Width of the first band of the optical superlattice −6 cos 2x − 10 cos 4x

An atom on the infinite line has H = −d²/dx² + V with V = −6 cos 2x − 10 cos 4x, of period π, in recoil units. Bound the width of band 1, counting the lowest as 1.

Bounds are rounded outwards (lower ones down, upper ones up). Percentages, and bounds on the width for this V, come from the printed numbers.

V is even, so by Floquet theory gap n lies between the levels aₙ and bₙ that grow out of cos nx and sin nx. Band 1 runs from a₀ to min(a₁, b₁), and bounding all three as below shows that these are a₀ and a₁. Adding the amplitudes gives V ≥ v = −16.

a₀ is the lowest level among 1, cos 2x, cos 4x, …, where
V × 1 = −6 cos 2x − 10 cos 4x
V cos 2x = −3 − 5 cos 2x − 3 cos 4x − 5 cos 6x
V cos 4x = −5 − 3 cos 2x − 3 cos 6x − 5 cos 8x
V cos 6x = −5 cos 2x − 3 cos 4x − 3 cos 8x − 5 cos 10x
V cos 8x = −5 cos 4x − 3 cos 6x − 3 cos 10x − 5 cos 12x
Twice the mean of f(H − E)g, for f and g up to cos 8x, is the matrix

  [−2E, −6, −10, 0, 0]
  [−6, −1 − E, −3, −5, 0]
  [−10, −3, 16 − E, −3, −5]
  [0, −5, −3, 36 − E, −3]
  [0, 0, −5, −3, 64 − E]

At E = −7.4194 its pivots in Gaussian elimination (exact in sign) are 14.8, 3.99, 4.26, 4.35 and −0.0428. As one is negative, min–max gives a₀ < −7.4194. On the omitted waves H − E ≥ q² + v − E, where q ≥ 10 is the wave number. So the Schur complement is at least the matrix minus Σ uuᵀ/(q² + v − E), with u each wave's column of couplings. For the lower bound take E = −7.4232:

omitted | u | denominator
cos 10x | (0, 0, 0, −5, −3) | 100 − 16 + 7.4232 = 91.4232
cos 12x | (0, 0, 0, 0, −5) | 144 − 16 + 7.4232 = 135.4232

The entries that change are
(4, 4): 43.4232 − 25/91.4232 ≈ 43.1497464
(4, 5): −3 − 15/91.4232 ≈ −3.1640721
(5, 5): 71.4232 − 9/91.4232 − 25/135.4232 ≈ 71.1401502

The pivots become 14.8, 4.00, 4.29, 4.39 and 0.00419. As none is negative, a₀ ≥ −7.4232.

a₁ is the lowest level among cos x, cos 3x, cos 5x, …, where
V cos x = −3 cos x − 8 cos 3x − 5 cos 5x
V cos 3x = −8 cos x − 3 cos 5x − 5 cos 7x
V cos 5x = −5 cos x − 3 cos 3x − 3 cos 7x − 5 cos 9x
V cos 7x = −5 cos 3x − 3 cos 5x − 3 cos 9x − 5 cos 11x
V cos 9x = −5 cos 5x − 3 cos 7x − 3 cos 11x − 5 cos 13x
Up to cos 9x the matrix is

  [−2 − E, −8, −5, 0, 0]
  [−8, 9 − E, −3, −5, 0]
  [−5, −3, 25 − E, −3, −5]
  [0, −5, −3, 49 − E, −3]
  [0, 0, −5, −3, 81 − E]

At E = −7.4174 its pivots are 5.42, 4.60, 4.38, 4.47 and −0.601. As one is negative, a₁ < −7.4174. For the lower bound take E = −7.4183:

omitted | u | denominator
cos 11x | (0, 0, 0, −5, −3) | 121 − 16 + 7.4183 = 112.4183
cos 13x | (0, 0, 0, 0, −5) | 169 − 16 + 7.4183 = 160.4183

The entries that change are
(4, 4): 56.4183 − 25/112.4183 ≈ 56.19592
(4, 5): −3 − 15/112.4183 ≈ −3.13343
(5, 5): 88.4183 − 9/112.4183 − 25/160.4183 ≈ 88.18240

The pivots become 5.42, 4.61, 4.40, 4.53 and 0.0287. As none is negative, a₁ ≥ −7.4183.

So 0.0011 ≤ a₁ − a₀ ≤ 0.0058. With other numbers of waves in each sector:

waves | a₀ | a₁ | uncertainty/width | time
1 | [−14, 1] | [−14, −1] | 6.3×10⁵% | 2 ms
2 | [−10.3, −4.7] | [−8.4, −6.2] | 1.7×10⁵% | 2 ms
3 | [−7.66, −6.96] | [−7.48, −7.25] | 2.1×10⁴% | 2 ms
4 | [−7.436, −7.373] | [−7.421, −7.404] | 1790% | 2 ms
5 | [−7.4232, −7.4194] | [−7.41830, −7.41748] | 103% | 2 ms
6 | [−7.42269, −7.42252] | [−7.418204, −7.418174] | 4.5% | 2 ms
7 | [−7.4226715, −7.4226665] | [−7.41820121, −7.41820043] | 0.13% | 2 ms
8 | [−7.42267111, −7.42267099] | [−7.41820116, −7.41820114] | 0.0031% | 2 ms

The width therefore lies in [0.00446983, 0.00446997], about 0.45% of the free value 1 − 0. Against a₁ ≈ −7.4182012, the upper bound from five waves, −7.4174876, is 0.0007136 too high and the lower one, −7.4182958, is 0.0000946 too low. Using the smallest denominator throughout would leave it 0.0001045 too low. Aronszajn's projection of V − v on the same waves leaves it 0.0000536 too low.

A band's Wannier function is centred on x = 0 if its two edges have the same parity, and on π/2 otherwise (Kohn, Zak). Certified with up to 24 waves, and rounded outwards:

band | bottom | top | centre
1 | a₀ ≥ −7.4227 | a₁ ≤ −7.4182 | 0
2 | b₁ ≥ 2.5735 | a₂ ≤ 2.8781 | π/2
3 | b₂ ≥ 6.6462 | b₃ ≤ 7.8666 | 0

Changing one amplitude:

amplitude of cos 4x | width of band 1
10 | [0.129, 0.130]
0 | [0.0490, 0.0491]
−5 | [0.0151, 0.0152]
−10 | [0.00446, 0.00447]
−20 | [0.000462, 0.000463]
−30 | [0.000061, 0.000062]